The best order of 5 unequal ions in a linear harmonic trap

5 classical particles move on the x axis: 2 of kind A (charge q = 1, trap energy 0.5x²), 1 of kind B (charge q = 2, trap energy x²), 1 of kind C (charge q = 3, trap energy 1.5x²) and 1 of kind D (charge q = 6, trap energy 3x²). A pair at distance r adds qq′/r. Find the order in the ground state, and enclose its energy E₀.

Bounds, including the cost of other orders, are rounded outwards (lower ones down, upper ones up), and the closest rival's energy down and its slack up. Percentages come from the printed bounds.

Clusters first. Write each trap energy as kx²/2. The k total 13, so Lagrange's identity bounds the trap energy below by Σ_pairs kk′r²/26, and each pair can be minimized alone.
pair | number | energy | best r | minimum
AA | 1 | (1/26)r² + 1/r | 2.351 | 0.6379
AB | 2 | (1/13)r² + 2/r | 2.351 | 1.2759
AC | 2 | (3/26)r² + 3/r | 2.351 | 1.9138
AD | 2 | (3/13)r² + 6/r | 2.351 | 3.8276
BC | 1 | (3/13)r² + 6/r | 2.351 | 3.8276
BD | 1 | (6/13)r² + 12/r | 2.351 | 7.6552
CD | 1 | (9/13)r² + 18/r | 2.351 | 11.4828
So E₀ ≥ 37.63. The sum of a triple's three such pair energies has the minimum (certified as below) ABA 3.478 (×1), ACA 4.787 (×1), ADA 8.658 (×1), ACB 7.596 (×2), ADB 13.443 (×2), ADC 18.194 (×2), BDC 24.790 (×1). Each pair lies in 3 triples, and dividing the total by 3 gives E₀ ≥ 40.05. The 5 clusters of 4, divided by 3, give 42.48.

In a fixed order each pair energy is convex in x′ − x, so it lies above its tangent at trial positions, a constant force qq′/r². The particles then decouple. With G the net force on one from the others, minimizing kx²/2 − Gx gives E ≥ E_trial − Σ (kx − G)²/(2k) for that whole order. Take ABDCA at −2.83, −1.78, −0.18, 1.56, 2.79. For each later particle, a row gives the distance, the pair energy and the force on that particle.
A₁ | 1.05, 1.9048, 1.8141 | 2.65, 2.2642, 0.8544 | 4.39, 0.6834, 0.1557 | 5.62, 0.1779, 0.0317
B₂ | 1.6, 7.5, 4.6875 | 3.34, 1.7964, 0.5378 | 4.57, 0.4376, 0.0958
D₃ | 1.74, 10.3448, 5.9453 | 2.97, 2.0202, 0.6802
C₄ | 1.23, 2.439, 1.9829
particle | G | kx | slack
A₁ | −2.8559 | −2.83 | 0.00034
B₂ | −3.507 | −3.56 | 0.00070
D₃ | −1.0836 | −1.08 | 1.1×10⁻⁶
C₄ | 4.6559 | 4.68 | 9.7×10⁻⁵
A₅ | 2.7906 | 2.79 | 1.8×10⁻⁷
The rows' pair energies sum to 5.0303 + 9.734 + 12.365 + 2.439, and the trap adds 14.8125. The minimum for ABDCA is therefore in [44.3796, 44.3809].

trial for ABDCA | lower | upper | gap/E₀
equal spacing 1.4 from −2.9, matched to the equilibrium | 38.6 | 45.5 | 16%
equilibrium rounded to 0.1 | 44.24 | 44.41 | 0.38%
equilibrium rounded to 0.01 | 44.3796 | 44.3809 | 0.0029%
equilibrium rounded to 0.001 | 44.3806589 | 44.3806635 | 1.0×10⁻⁵%
Measured from the final upper bound, the cluster bounds leave 15%, 9.8% and 4.3%.

The closest rival, ACDAB, taken at −2.79, −1.56, 0.17, 1.51, 2.46, has the unbalanced forces −0.004, −0.041, 0.049, −0.012, 0.028, so it can't go below its energy less its slack, 44.597 − 0.001 = 44.596. Certifying all 30 orders (up to reflection) at their equilibria, in interval arithmetic, took 0.04 s. The table has the lowest 14 and the highest two.
rank | order | spacings | E, at least
1 | ABDCA | 1.06, 1.60, 1.74, 1.23 | 44.3806623
2 | ACDAB | 1.23, 1.73, 1.34, 0.95 | 44.597
3 | AADCB | 0.84, 1.42, 1.69, 1.33 | 44.602
4 | AACDB | 0.81, 1.05, 1.69, 1.73 | 44.683
5 | ABDAC | 1.05, 1.59, 1.30, 1.05 | 44.821
6 | ABCDA | 1.03, 1.21, 1.67, 1.64 | 44.833
7 | ACADB | 1.21, 0.99, 1.27, 1.73 | 44.856
8 | AABDC | 0.80, 0.89, 1.52, 1.83 | 44.867
9 | AADBC | 0.84, 1.41, 1.50, 1.25 | 44.902
10 | ABADC | 1.02, 0.86, 1.28, 1.82 | 44.938
11 | ACBDA | 1.20, 1.18, 1.49, 1.63 | 44.970
12 | BADAC | 0.95, 1.33, 1.30, 1.05 | 45.040
13 | ADCAB | 1.64, 1.67, 0.98, 0.91 | 45.101
14 | ADACB | 1.63, 1.26, 0.96, 1.30 | 45.170
29 | CAABD | 0.96, 0.60, 0.76, 1.46 | 46.89
30 | CBAAD | 1.19, 0.76, 0.60, 1.22 | 46.90
The first equilibrium's energy is at most 44.3806624. So 44.3806623 ≤ E₀ ≤ 44.3806624, and the ground state is ABDCA. Any inequivalent order costs at least 0.21 more, about 0.47% of E₀.